Certified correlations of the spin-½ Heisenberg strip of corner-sharing triangles with pendant spins

Each cell n ∈ ℤ has spins aₙ, bₙ and cₙ of length ½ (ħ = 1), and

H = Σₙ [aₙ·bₙ + bₙ·aₙ₊₁ − 0.25 aₙ·aₙ₊₁ + 2 bₙ·cₙ].

Bound the mean of O = cₙ·bₙ₊₁, averaged over n, in every ground state, and then other correlations.

Bounds, including those on probabilities, are rounded outwards (lower ones down, upper ones up). Widths and probabilities come from the printed bounds.

The spectrum of O runs from −0.75 to 0.25. A matrix-product state of bond dimension χ = 32 has energy at most U = −1.82296 per cell. A ground state of H is a trial state for H + tΣₙO, so if that operator's energy is at least L(t), then t⟨O⟩ ≥ L(t) − U.

For t = 0.25, that operator is the sum of the translates of

K = 0.24 a₁·b₁ + 0.76 a₂·b₂ + 0.28 b₁·a₂ + 0.72 b₂·a₃ − 0.32 a₁·a₂ + 0.07 a₂·a₃ + 0.54 b₁·c₁ + 1.46 b₂·c₂ + 0.25 c₁·b₂.

The sectors of K begin at −1.750 for total spin ½, −1.8585 for 3/2, −1.139 for 5/2 and 1 for 7/2. So ⟨O⟩ ≥ (−1.859 + 1.82296)/0.25 ≥ −0.145.

For t = −0.25, take

K = 0.88 a₁·b₁ + 0.12 a₂·b₂ + b₁·a₂ − 0.25 a₁·a₂ + 2 b₁·c₁ − 0.25 c₁·b₂.

The sectors of K begin at −1.818 for total spin ½, −1.819 for 3/2 and 0.875 for 5/2. So ⟨O⟩ ≤ (−1.819 + 1.82296)/(−0.25) ≤ −0.015.

Averaged over translations, any state's density matrix on the consecutive sites c₁, a₂, b₂, c₂, a₃, b₃, c₃, a₄, b₄, c₄, a₅ (written c₁…a₅) has equal marginals on its first and last eight spins. Minimizing the energy over all such matrices, at round values of t picked with hindsight from the optimization below, gives:

t | L(t) | ⟨O⟩
−0.1 | −1.8159 | ≤ −0.070
−0.05 | −1.8194 | ≤ −0.071
−0.02 | −1.82156 | ≤ −0.070
0.02 | −1.82470 | ≥ −0.087
0.05 | −1.8272 | ≥ −0.085
0.1 | −1.8316 | ≥ −0.087

With t optimized for each side (in places only coarsely), and shown rounded, the interval closes as follows. Each row rests on separate certificates, which are not printed. Widths are fractions of the operator's spectral range.

best cluster tried of each length, by L(0) | L(0) | best t found (lower, upper) | ⟨O⟩ | width | time
a₁…b₂ | −1.844 | 0.186, −0.336 | −0.355 to −0.022 | 33% | 0.04 s
a₁…c₂ | −1.837 | 0.314, −0.296 | −0.263 to −0.024 | 24% | 0.06 s
a₁…a₃ | −1.8284 | 0.307, −0.205 | −0.140 to −0.053 | 8.7% | 0.09 s
a₁…b₃ | −1.8246 | 0.15, −0.14 | −0.105 to −0.063 | 4.2% | 0.2 s
a₁…c₃ | −1.8241 | 0.128, −0.13 | −0.099 to −0.063 | 3.6% | 0.3 s
a₁…a₄ | −1.82316 | 0.054, −0.054 | −0.086 to −0.071 | 1.5% | 1 s
c₁…a₅ | −1.82311 | 0.050, −0.050 | −0.085 to −0.072 | 1.3% | 11 s

Without any U, c₁…a₅ allows −0.75 to 0.25; with U = −1.062 (χ = 1), −0.572 to 0.244; with U = −1.8187 (χ = 2), −0.113 to −0.045; with U = −1.82277 (χ = 4), −0.088 to −0.069.

The same method bounds other means. The last two columns, from the density matrix that gives L(0) and from the trial state, are uncertified.

operator | spectral range | proved on c₁…a₅ | width | at L(0) | trial state
aₙ·bₙ | 1 | −0.257 to −0.240 | 1.7% | −0.249 | −0.248
aₙ·aₙ₊₁ | 1 | 0.2265 to 0.2304 | 0.39% | 0.2285 | 0.2279
bₙ·cₙ | 1 | −0.640 to −0.629 | 1.1% | −0.634 | −0.635
cₙ·aₙ₊₁ | 1 | 0.1879 to 0.1950 | 0.71% | 0.1916 | 0.1914
cₙ·bₙ₊₁ | 1 | −0.085 to −0.072 | 1.3% | −0.078 | −0.078
bₙ·bₙ₊₁ | 1 | 0.0686 to 0.0786 | 1.0% | 0.0736 | 0.0730
cₙ·cₙ₊₁ | 1 | 0.079 to 0.090 | 1.1% | 0.085 | 0.084
aₙ·bₙ₊₁ | 1 | −0.114 to −0.100 | 1.4% | −0.107 | −0.106
cₙ·aₙ₊₂ | 1 | 0.1216 to 0.1309 | 0.93% | 0.1263 | 0.1250

These averages over n have consequences. The spins bₙ and cₙ are entangled for at least some n, as −0.629 < −0.25, the limit for separable states, and form a singlet with mean probability 87.9 to 89.0%.